Magnetization curves of an Ising model on the quartz net, with J₁, J₂ and J₃

The infinite quartz net has sites (1,0,0), (0,1,1), (1,1,2), repeated with periods (2,0,0), (0,2,0) and (0,0,3), with metric R² = 2x² + 2xy + 2y² + z². Each site has a spin σ = ±1, and H = Σ J σᵢσⱼ, counting each pair once, with couplings labelled by symmetry class.

class | R² | example | pairs per site
1 | 3 | (1,0,0) to (0,1,1) | 2
2 | 6 | (1,0,0) to (1,1,2) | 2
3 | 7 | (−1,0,0) to (0,1,1) | 2

Bound the least energy per site E₀ at each magnetization M from 0 to 1, for (J₁, J₂, J₃) = (3, 1, 2), (8, 3, −1) and (−3, 2, 2).

With spatial averages M = ⟨σ⟩ and C = ⟨σᵢσⱼ⟩, the energy per site is E = 2J₁C₁ + 2J₂C₂ + 2J₃C₃. An inequality that holds in every state of a small cluster can be averaged over all the cluster's symmetry images. That makes it a linear constraint on these moments in any configuration, periodic or not. Below, a, b, c, … are the values on a cluster's sites, in order, and brackets give the classes of their pairs. Coexisting domains of two structures attain the chord between their points (M, E). Kanamori's method proves a chord to be E₀ by writing E minus the chord as a sum of nonnegative terms.

For (3, 1, 2), E = 6C₁ + 2C₂ + 4C₃. A search of periodic cells suggests these structures, with moments (M, C₁, C₂, C₃):
I: σ = −1 only where z ≡ 0 mod 2 (6-site cell); (0, −1, 1, −1); E = −8
II: σ = −1 only where x + y ≡ 0 mod 2 (3-site cell); (1/3, −1/3, −1/3, −1/3); E = −4
III: σ = +1 everywhere; (1, 1, 1, 1); E = 12

On the pair a (−1,0,0), b (0,1,1) [in class 3], L₁ = ⟨(1−a)(1−b)⟩ = 1 − 2M + C₃ ≥ 0.
On (1,0,0), (0,1,1) [in class 1], L₂ = ⟨(1−a)(1−b)⟩ = 1 − 2M + C₁ ≥ 0.
On the right triangle a (1,0,0), b (0,1,1), c (1,1,2) [ab, bc in class 1; ac in 2], ⟨(a+b+c)²⟩ = 3 + 4C₁ + 2C₂ ≥ 1, as the sum is odd, so L₃ = 1 + 2C₁ + C₂ ≥ 0.
Chord I–II is exact, as E − (12M − 8) = 4L₁ + 2L₂ + 2L₃ ≥ 0.
On (1,0,0), (1,1,2) [in class 2], L₄ = ⟨(1−a)(1−b)⟩ = 1 − 2M + C₂ ≥ 0.
Chord II–III is exact, as E − (24M − 12) = 4L₁ + 6L₂ + 2L₄ ≥ 0.

So in a field, with energy E − hM, M = 0 for 0 < h < 12, M = 1/3 for 12 < h < 24 and M = 1 for h > 24. A linear program at fixed M also bounds E₀, starting from the range that the one-site moment leaves each term alone (Fréchet's inequalities). The table gives its bound at the M of I and II as larger clusters are admitted, and the worst gap there, relative to the 8 by which I beats a random arrangement with the same M, which has E = 0.

M | 0 | 1/3 | gap
each term alone (Fréchet) | −12 | −4 | 50%
plus L on ≤ 3 sites | −8 | −4 | 0

For (8, 3, −1), E = 16C₁ + 6C₂ − 2C₃. The candidates are:
IV: σ = +1 only where x − y ≡ 0 mod 3 (9-site cell); (−1/3, −1/3, −1/3, 1); E = −28/3
V: σ = −1 only where x − y ≡ 0 mod 3 (9-site cell); (1/3, −1/3, −1/3, 1); E = −28/3
III: M = 1, E = 20

On (1,0,0), (0,1,1), (1,−1,2) [ab in 1; ac in 2; bc in 3], (a+b−c)² ≥ 1 gives L₅ = 1 + C₁ − C₂ − C₃ ≥ 0.
Chord IV–V is exact, as E + 28/3 = (22/3)L₃ + (4/3)L₅ + (2/3)(1 − C₃) ≥ 0.
Chord V–III is exact, as E − (44M − 24) = 16L₂ + 6L₄ + 2(1 − C₃) ≥ 0.
So M = 1/3 for 0 < h < 44 and M = 1 for h > 44.

For (−3, 2, 2), E = −6C₁ + 4C₂ + 4C₃. The candidates are:
VI: σ = −1 only where 2x − 2y + 3z ≡ 0, 1, 2 mod 6 (18-site cell); (0, 1/3, −1/3, −1); E = −22/3
VII: σ = −1 only where 2x + y + 2z ≡ 1 mod 4 (6-site cell); (1/3, 1/3, −1/3, −1/3); E = −14/3
III: M = 1, E = 2

On the sites of L₃, (a−b+c)² ≥ 1 gives L₆ = 1 − 2C₁ + C₂ ≥ 0.
On a (1,1,−1), b (1,0,0), c (3,0,0), d (2,−1,1), e (0,1,1), f (2,1,1), g (3,−1,2), k (1,1,2), l (1,0,3), add these lines, whose means follow the arrows:
  −(a + b + k + l) − 2(c + d + f + g) → −12M
  cf + dg − (be + ek) → 0, in class 1
  ae + af + bk + cg + dl + el → 6C₂
  ac + bf + cd + dk + fg + gl → 6C₃
Over 2⁹ states the least sum is −8, so L₇ = 4 − 6M + 3C₂ + 3C₃ ≥ 0.
Chord VI–VII is exact, as E − (8M − 22/3) = 3L₁ + 3L₆ + (1/3)L₇ ≥ 0.
Chord VII–III is exact, as E − (10M − 8) = 4L₁ + L₄ + 3L₆ ≥ 0.
So M = 0 for 0 < h < 8, M = 1/3 for 8 < h < 10 and M = 1 for h > 10. At M = 0 the linear program's bound, with Fréchet's inequalities always kept, drops from −22/3 to −34/3 without L₆ and −8 without L₇. No other single L matters there.

The searches whose results were kept took 0.2 s, with candidate clusters and inequalities already listed.